Free energy of the lattice gas with at most three particles to a bond on the bilayer honeycomb lattice

The infinite bilayer honeycomb lattice has sites A, B, C and D in each cell (x,y). The bonds are A–B, A–C, A–C(−1,0), A–C(0,−1), B–D, B–D(−1,0), B–D(0,−1), C–D and their translates, where a bare letter means cell 0. Each site holds n = 0 to 3 particles, and cᵢⱼ is 1 if nᵢ + nⱼ > 3 and otherwise 0. The Boltzmann weight has a factor (1 − cᵢⱼ) for each bond and 8^nᵢ for each site. Z sums these weights on a box of N sites with free boundaries. Bound p = lim (ln Z)/N, which is −βf per site.

Bounds are rounded outwards (lower ones down, upper ones up), and the gaps between them come from the printed numbers.

Give the states 0, 1, 2, 3 independent probabilities (1, 0, 0, 0) on A and D; (1/398, 5/398, 22/199, 174/199) on B and C, which breaks no exclusion. By Gibbs–Bogoliubov, p is at least any state's entropy plus its mean log weight, here 0.2154 + 1.4284 ln 8, so p ≥ 3.1856.

Order the sites by y, then x, then letter, and write the weight as a product of one factor W per site, which depends on that site and on a few earlier ones, its shield. Summing over the last site turns its W into a number R(shield), and so on backwards, so each site multiplies Z by between min R and max R. Moving a positive factor from some sites in one W to their translates in another leaves p unchanged, and can make R more even. Each site is numbered 0, and its shield 1, 2, … is the first k of its list, but always includes those before the semicolon, with which it interacts.
A: C(−1,0), C(0,−1); D(−1,0), D(0,−1), C(1,−1), D(1,−1)
B: A, D(−1,0), D(0,−1); D(1,−1), C(1,−1), D(2,−1)
C: A; B, C(1,−1), D(1,−1), C(−1,0), C(2,−1)
D: C, B; D(1,−1), C(1,−1), D(−1,0), D(2,−1)
States that break an exclusion within the shield cannot occur, and are left out.

With nothing moved, only the sites that interact with site 0 matter.
A: W = (1 − c₀₁)(1 − c₀₂) · 8^n₀, so R(00) = 1 + 8 + 64 + 512 = 585, R(01) = R(10) = R(11) = 1 + 8 + 64 = 73, R(02) = R(12) = R(20) = R(21) = R(22) = 1 + 8 = 9, and otherwise R = 1.
B: W = (1 − c₀₁)(1 − c₀₂)(1 − c₀₃) · 8^n₀. The 64 sums run from R(003) = 1 to R(000) = 1 + 8 + 64 + 512 = 585.
C: W = (1 − c₀₁) · 8^n₀, so R(0) = 1 + 8 + 64 + 512 = 585, R(1) = 1 + 8 + 64 = 73, R(2) = 1 + 8 = 9, R(3) = 1.
D: W = (1 − c₀₁)(1 − c₀₂) · 8^n₀, so R(00) = 1 + 8 + 64 + 512 = 585, R(01) = R(10) = R(11) = 1 + 8 + 64 = 73, R(02) = R(12) = R(20) = R(21) = R(22) = 1 + 8 = 9, and otherwise R = 1.
Hence 1 × 1 × 1 × 1 ≤ e^(4p) ≤ 585 × 585 × 585 × 585, and 0.000 ≤ p ≤ 6.372.

At k = 1, move factors from 1 of B to 0 of A; 3 of B to 0 of D; 2 of D to 0 of B; 1 of A to 0 of C; 2 of A to 0 of C; 2 of B to 0 of D; 1 of C to 0 of A and 1 of D to 0 of C.
A: W = (1 − c₀₁)(1 − c₀₂) · 8^n₀ · (3/5)^n₀ · (7/6)^(n₁² + n₂²) · (5/7)^(n₀²), so R(00) = 15.78, R(01) = R(10) = 12.16, R(02) = R(20) = 8.204, R(03) = R(30) = 4.004, R(11) = 14.19, R(12) = R(21) = 9.572, R(13) = R(31) = 4.672, R(22) = 15.20, R(23) = R(32) = 7.418, R(33) = 16.03.
B: W = (1 − c₀₁)(1 − c₀₂)(1 − c₀₃) · 8^n₀ · (5/3)^(n₁ + n₃) · (5/9)^n₀ · (6/5)^(n₂²). The 64 sums run from R(003) = 4.630 to R(000) = 1 + 4.4 + 19.8 + 87.8 = 113.0.
C: W = (1 − c₀₁) · 8^n₀ · (6/7)^(2n₀²) · (7/5)^(n₁²) · (4/5)^(n₀²), so R(0) = 1 + 4.70 + 7.64 + 4.29 = 17.63, R(1) = 1.400 + 6.583 + 10.693 ≈ 18.68, R(2) = 3.84 + 18.06 = 21.90, R(3) = 20.66.
D: W = (1 − c₀₁)(1 − c₀₂) · 8^n₀ · (3/5)^n₀ · (9/5)^n₂ · (5/6)^(n₀²) · (5/4)^(n₁²), so R(00) = 37.54, R(01) = 29.00, R(02) = 16.20, R(03) = 5.832, R(10) = 20.14, R(11) = 36.25, R(12) = 20.25, R(13) = 7.290, R(20) = 12.21, R(21) = 21.97, R(22) = 39.55, R(23) = 14.24, R(30) = 7.451, R(31) = 13.41, R(32) = 24.14, R(33) = 43.45.
Hence, rounding outwards, 4.004 × 4.629 × 17.62 × 5.832 ≤ e^(4p) ≤ 16.04 × 113.0 × 21.91 × 43.46, and 1.888 ≤ p ≤ 3.591.

Next, arbitrary moved factors are optimized for each side separately, the lower one by a local search. The upper bound is then the Markov entropy decomposition, which replaces the entropy per site by that of a site given its shield. Gaps are relative to Δ ≈ 3.22, the midpoint of the best bounds.
k | shield states | p ≥ | p ≤ | gap/Δ | time
1 | 100 | 3.153 | 3.436 | 8.8% | 0.3 s
2 | 106 | 3.153 | 3.382 | 7.1% | 0.3 s
3 | 208 | 3.153 | 3.285 | 4.1% | 0.4 s
4 | 616 | 3.153 | 3.274 | 3.8% | 0.9 s
5 | 1,740 | 3.153 | 3.263 | 3.4% | 5 s
6 | 6,360 | 3.153 | 3.254 | 3.1% | 26 s

The local search found no better lower bound with the larger shields, to the digits shown. No lower bound in the table beats the product state's, so the result is 3.1856 ≤ p ≤ 3.254. The Bethe approximation, 3.1869, is not excluded by the bounds. At k = 3, the upper bound is 6.372 with nothing moved, 3.436 with one-site factors and 3.285 with pairs, as with all factors.

The local distribution that attains the k = 6 upper bound has, uncertified, ⟨nᵢ⟩ = 1.359, against 1.428 in the product state. With the weight 8^(nᵢ) changed to w^(nᵢ), the bounds on p are these.
w | product state ≥ | k = 3 ≥ | k = 3 ≤
3 | 1.975 | 1.946 | 2.059
5 | 2.524 | 2.485 | 2.673
6 | 2.778 | 2.742 | 2.906
8 | 3.185 | 3.153 | 3.285
10 | 3.506 | 3.468 | 3.588
15 | 4.096 | 3.817 | 4.152